A tetromino in the magnetic field B = 4

■ · ·
■ ■ ■

These unit squares have the origin at the picture's lower left corner. Bound the lowest eigenvalue λ₁ of the continuum (−i∇ − A)², with curl A = B and hard walls.

Bounds, including that on |A|, are rounded outwards (lower ones down, upper ones up). Percentages come from the printed bounds.

The flux is 4×4/2π = 2.55 quanta. Take A = B(−0.1x − 0.7y + 0.7, 0.3x + 0.1y − 0.4).

hull corner | A/B | squared
(0, 0) | (0.7, −0.4) | 0.65
(3, 0) | (0.4, 0.5) | 0.41
(3, 1) | (−0.3, 0.6) | 0.45
(1, 2) | (−0.8, 0.1) | 0.65
(0, 2) | (−0.7, −0.2) | 0.53

So |A| ≤ 0.807B, and by the triangle inequality no √λₙ moves faster than 0.807 per unit of B. If the bound so carried for level n exceeds Ritz value n − 1, Lehmann–Goerisch restores tight lower bounds below n. Each step thus spends at least one level. At B = 0, where Lehmann–Goerisch starts the chain from Liu's bound on a higher level, 9.4055 ≤ λ₁ ≤ 9.4064. Each row carries one bound to the next field, checks it against the Ritz value below it, and encloses λ₁ there.

at the old B | new B | carried bound | Ritz | λ₁
λ₁₆ ≥ 68.30 | 0.22 | (√68.30 − 0.17754)² ≥ 65.39 | λ₁₅ ≤ 63.81 | 9.406 to 9.408
λ₁₅ ≥ 63.22 | 0.36 | (√63.22 − 0.11298)² ≥ 61.43 | λ₁₄ ≤ 60.23 | 9.409 to 9.411
λ₁₄ ≥ 59.68 | 0.68 | (√59.68 − 0.25824)² ≥ 55.75 | λ₁₃ ≤ 54.88 | 9.420 to 9.422
λ₁₃ ≥ 54.32 | 1.08 | (√54.32 − 0.3228)² ≥ 49.66 | λ₁₂ ≤ 49.35 | 9.444 to 9.446
λ₁₁ ≥ 48.77 | 1.32 | (√48.77 − 0.19368)² ≥ 46.10 | λ₁₀ ≤ 45.85 | 9.463 to 9.465
λ₁₀ ≥ 45.56 | 1.5 | (√45.56 − 0.14526)² ≥ 43.62 | λ₉ ≤ 43.24 | 9.480 to 9.483
λ₉ ≥ 42.95 | 1.66 | (√42.95 − 0.12912)² ≥ 41.27 | λ₈ ≤ 41.00 | 9.497 to 9.499
λ₈ ≥ 40.77 | 2.14 | (√40.77 − 0.38736)² ≥ 35.97 | λ₇ ≤ 35.71 | 9.558 to 9.561
λ₇ ≥ 35.39 | 2.58 | (√35.39 − 0.35508)² ≥ 31.29 | λ₆ ≤ 31.12 | 9.628 to 9.630
λ₆ ≥ 30.84 | 3.12 | (√30.84 − 0.43578)² ≥ 26.18 | λ₅ ≤ 26.00 | 9.731 to 9.733
λ₅ ≥ 25.91 | 3.9 | (√25.91 − 0.62946)² ≥ 19.89 | λ₄ ≤ 19.71 | 9.912 to 9.915
λ₄ ≥ 19.68 | 4 | (√19.68 − 0.0807)² ≥ 18.97 | λ₃ ≤ 16.20 | 9.9385 to 9.9404

After 12 steps with 641 quintic functions (3.9 s), 9.9385 ≤ λ₁ ≤ 9.9404, a width of 0.36% of the magnetic shift, which is about 9.9404 − 9.4055 = 0.5349. Also 12.64 ≤ λ₂ ≤ 12.65 and 16.19 ≤ λ₃ ≤ 16.20. The Landau bound λ₁ ≥ B reaches 40% of λ₁, and the diamagnetic bound, which is the field-free 9.4055, reaches 95%. Uncertified, the field-free state has the position covariance C ≈ [0.222, −0.0570; −0.0570, 0.0987], so its shift B² det C/tr C ≈ 0.931 in the best linear gauge is 1.74 times the true one.